Weighted cluster bounds for the Hubbard model on a chain with triangles, pentagons and four sites per cell at n = 11/8

Spin-½ electrons move on an infinite one-dimensional lattice with sites A, B, C and D in each cell. Each cell's bonds, with the far end's cell offset in brackets, are of four types:
  α: A–B, A–B(1)
  β: A–D, A–C(1)
  γ: B–C, B–D
  δ: C–D(1)
Coordination numbers are 4 for A and B, and 3 for C and D.

  H = −Σ_bonds t T_ij + Σ_sites U d_i,

with T_ij = Σ_σ (c†_iσ c_jσ + h.c.), n_i = n_i↑ + n_i↓ and d_i = n_i↑ n_i↓. Here t = 1 and U = 16. There are n = 11/8 electrons per site, or 11/2 per cell, and e is the ground-state energy per site. How well do clusters of 2 to 7 sites, and stars, bound e from below?

Bounds are rounded outwards (lower ones down, upper ones up), and levels are rounded down unless marked “about”. Unless stated otherwise, gaps and percentages come from the printed numbers.

Single bonds. Sharing each site's terms equally among its bonds writes H − μ Σ n_i, with μ = 15.2, as a sum of two-site operators h.
  α, 2 per cell (1 = A, 2 = B): h = −T_12 + 4(d_1 + d_2) − 3.8(n_1 + n_2). With N = 0 to 4 electrons the lowest levels are 0, −4.8, −5.6 − 2√2 ≥ −8.4285, −8.4 and −7.2.
  β, 2 per cell (1 = A, 2 = D): h = −T_12 + 4 d_1 + (16/3) d_2 − 3.8 n_1 − (76/15) n_2. The levels are 0, −133/30 − (1/30)√1261 ≥ −5.6171, −9.6146, −259/30 − (1/30)√901 ≥ −9.6339 and −8.4.
  γ, 2 per cell (1 = B, 2 = C): the same h as β.
  δ, 1 per cell (1 = C, 2 = D): h = −T_12 + (16/3)(d_1 + d_2) − (76/15)(n_1 + n_2). The levels are 0, −91/15, −10.8, −163/15 and −9.6.
A cell has ⟨Σ n_i⟩ = 5.5, so e ≥ [2 × (−8.4285) + 2 × (−9.6339) + 2 × (−9.6339) − 10.8667 + 15.2 × 5.5]/4 ≥ 4.3351.

Stars. Give each site its own terms, with μ = 15.5, and half of each of its bonds. Its neighbours then enter through a single orbital 2, with hopping ½√(Σt²).
  A: Σt² = 4 × 1², so h = −T_12 + 16 d_1 − 15.5 n_1, with lowest levels 0, −7.75 − 0.25√977 ≥ −15.5643, −16.7574, −15.25 − 0.25√17 ≥ −16.2808 and −15 for N = 0 to 4.
  B: Σt² = 4 × 1², so h = −T_12 + 16 d_1 − 15.5 n_1, with lowest levels 0, −7.75 − 0.25√977 ≥ −15.5643, −16.7574, −15.25 − 0.25√17 ≥ −16.2808 and −15 for N = 0 to 4.
  C and D: Σt² = 3 × 1², so h = −√0.75 T_12 + 16 d_1 − 15.5 n_1, with lowest levels 0, −7.75 − 0.25√973 ≥ −15.5483, −16.5552, −15.25 − 0.25√13 ≥ −16.1514 and −15 for N = 0 to 4.
So e ≥ [−16.7574 − 16.7574 + 2 × (−16.5552) + 15.5 × 5.5]/4 = 4.6562.

Upper bounds come from trial states. Uncorrelated sites, filled at random so as to minimize just the on-site terms, have energy 6. A Hartree–Fock state (local spins up to 0.32, a net spin of 0.31 per site) gives e ≤ 5.1885. Matrix-product states of bond dimension 16, 40 and 100 give e ≤ 5.1763, 5.1667 and 5.1606. A gap is the distance from a lower bound to 5.1606, relative to the energy 6 − 5.1606 = 0.8394 gained over the uncorrelated sites.

Anderson's clusters. Averaging a ground state over the lattice's symmetries keeps its energy and gives equivalent terms equal means. The equivalent sites are C ~ D. So if a cluster operator h has the same total coefficient, for each type of term, as one cell of H − μ Σ n_i, then 4e − 5.5μ = ⟨h⟩, which is at least the lowest level λ of h over all sectors of particle number and Sᶻ. Each bound has its own best μ, and a cluster's means refer to a mixture of the lowest states of h with the right density. Several clusters (I, II, …) may share h, and then their λ add. In equal sharing, each of them counts once for every symmetric copy that it has per cell. The table gives the lower bound on e when each total is shared equally, and when the shares are optimized. Sites are named by position, so B1 is site B of cell 1.
row | sites | shape | bonds | largest sector | equal weights | optimized | gap | seconds
(a) | A0 B0 D0; B0 C0 D1 | triangle; path | 1α 1β 1γ; 1γ 1δ | 9 | 4.7483 | 4.8224 | 40% | 0.1
(b) | A0 B1 C1 D2 | triangle, one dangling site | 1α 1β 1γ 1δ | 36 | 4.9241 | 4.9341 | 27% | <0.1
(c) | A0 B0 C0 D0 D1 | triangle, two dangling sites | 1α 1β 2γ 1δ | 100 | 4.8438 | 4.8621 | 36% | 0.2
(d) | A0 B1 C1 D1 D2 | triangle, two dangling sites | 1α 1β 2γ 1δ | 100 | 4.9177 | 4.9561 | 24% | 0.2
(e) | A0 B0 C0 D0 B1 D1 | triangle, 5-ring | 2α 1β 3γ 1δ | 400 | 4.8864 | 4.9200 | 29% | 0.5
(f) | A0 C0 A1 B1 C1 D1 | two triangles, one dangling site | 2α 2β 2γ 1δ | 400 | 4.9807 | 5.0139 | 17% | 0.5
(g) | A0 B0 C0 D0 B1 C1 D1 | two triangles, 5-ring | 2α 2β 4γ 1δ | 1225 | 5.0087 | 5.0180 | 17% | 0.9
(h) | A0 C0 A1 B1 C1 D1 D2 | two triangles, two dangling sites | 2α 2β 2γ 2δ | 1225 | 5.0216 | 5.0275 | 16% | 0.8
With equal weights (c), (d) and (e) each lose to some smaller cluster. At equal size, optimized (h) beats (g) despite having fewer bonds.

Number the sites as listed, from 1. Row (a) has bonds α 12, β 13, γ 23 in I and γ 12, δ 23 in II. Its optimized weights, at μ = 17, round to
  h on I = −2 T_12 − 2 T_13 − 1.54 T_23 + 16 d_1 + 1.58 d_2 − 1.22 d_3 − 17 n_1 − 2.5 n_2 − 0.81 n_3.
  h on II = −0.46 T_12 − T_23 + 14.42 d_1 + 21.54 d_2 + 11.68 d_3 − 14.5 n_1 − 21.46 n_2 − 11.73 n_3.
With 0, 1, 2, … electrons the lowest levels are about 0.00, −17.56, −23.92, −25.363, −25.360, −25.357, −24.26 on I; 0.00, −21.59, −36.11, −47.96, −48.849, −48.855, −47.74 on II. The proved minima give e ≥ [−25.3628 − 48.8553 + 17 × 5.5]/4 ≥ 4.8204. A separate certificate, not shown, has less rounded coefficients, and its own minima over all particle numbers give 4.8224.

Row (d) has bonds α 12, β 13, γ 23 24, δ 35. Its optimized weights, at μ = 16.04, round to
  h = −2 T_12 − 2 T_13 − 1.54 T_23 − 0.46 T_24 − T_35 + 16 d_1 + 16 d_2 + 18.22 d_3 + 3.86 d_4 + 9.92 d_5 − 16.04 n_1 − 16.04 n_2 − 18.56 n_3 − 3.78 n_4 − 9.74 n_5.
The levels are about 0.00, −20.88, −39.01, −52.20, −62.08, −65.90, −68.399, −68.395, −68.23, −66.50, −64.32. The proved minimum gives e ≥ [−68.3986 + 16.04 × 5.5]/4 ≥ 4.9553. A separate certificate with less rounded coefficients gives 4.9561.

Row (f) has bonds α 14 34, β 15 36, γ 45 46, δ 26. Its optimized weights, at μ = 16.09, round to
  h = −0.67 T_14 − 1.33 T_34 − 0.18 T_15 − 1.82 T_36 − 0.6 T_45 − 1.4 T_46 − T_26 + 2.86 d_1 + 13.14 d_3 + 16 d_4 + 8.88 d_2 + 1.19 d_5 + 21.93 d_6 − 2.94 n_1 − 13.15 n_3 − 16.09 n_4 − 9.02 n_2 − 1.32 n_5 − 21.84 n_6.
The levels are about 0.00, −22.69, −39.79, −52.25, −61.35, −64.66, −66.88, −68.17, −68.440, −68.438, −68.36, −66.86, −64.72. The proved minimum gives e ≥ [−68.4396 + 16.09 × 5.5]/4 ≥ 5.0138. A separate certificate with less rounded coefficients gives 5.0139.

Row (h) has bonds α 14 34, β 15 36, γ 45 46, δ 26 57. In its certificate, at μ = 15.9, h is the sum over rows of the coefficient times the average of the operators.
operators | equal share | mean at equal shares (uncertified) | optimized coefficient, rounded
d_i on C and D, total 32:
  d_2, d_7 | 1/2 | 0.37 | 8.74
  d_5, d_6 | 1/2 | 0.39 | 23.26
n_i on C and D, total −31.8:
  n_2, n_7 | 1/2 | 1.37 | −8.84
  n_5, n_6 | 1/2 | 1.39 | −22.96
The terms that leave no choice add −2(T_14 + T_34)/2 − 2(T_15 + T_36)/2 − 2(T_45 + T_46)/2 − (T_26 + T_57)/2 + 16(d_1 + d_3)/2 + 16 d_4 − 15.9(n_1 + n_3)/2 − 15.9 n_4.
The levels are about 0.00, −16.63, −29.06, −40.39, −48.68, −56.05, −60.54, −64.99, −66.69, −67.339, −67.340, −67.298, −66.11, −64.90, −63.20. The proved minimum gives e ≥ [−67.3402 + 15.9 × 5.5]/4 ≥ 5.0274. A separate certificate with less rounded coefficients gives 5.0275.

Reweighting (h) gains 0.0059, or 4.2% of its gap at equal weights. By the unrounded bounds of separate runs, reweighting only d_i gives 3% of that gain and only n_i gives 2%.

The gap 0.1331 of (h) splits among the terms of H by the difference of their uncertified means:
term | coefficient per site | mean in the bound | in the best trial state | part of the gap
T_ij on α bonds | −0.5 | 0.4845 | 0.4204 | 0.032
T_ij on β bonds | −0.5 | 0.7477 | 0.5031 | 0.122
T_ij on γ bonds | −0.5 | 0.4840 | 0.5237 | −0.020
T_ij on δ bonds | −0.25 | 0.6186 | 0.6241 | −0.001
d_i on A | 4 | 0.3775 | 0.3700 | −0.030
d_i on B | 4 | 0.3725 | 0.3772 | 0.019
d_i on C and D | 8 | 0.3800 | 0.3814 | 0.011

Result: 5.0275 ≤ e ≤ 5.1606, a gap of 16%. The lower bound comes from the separate certificate for row (h). The best mean-field energy found, 5.1885, is too high by 0.0279 to 0.1610.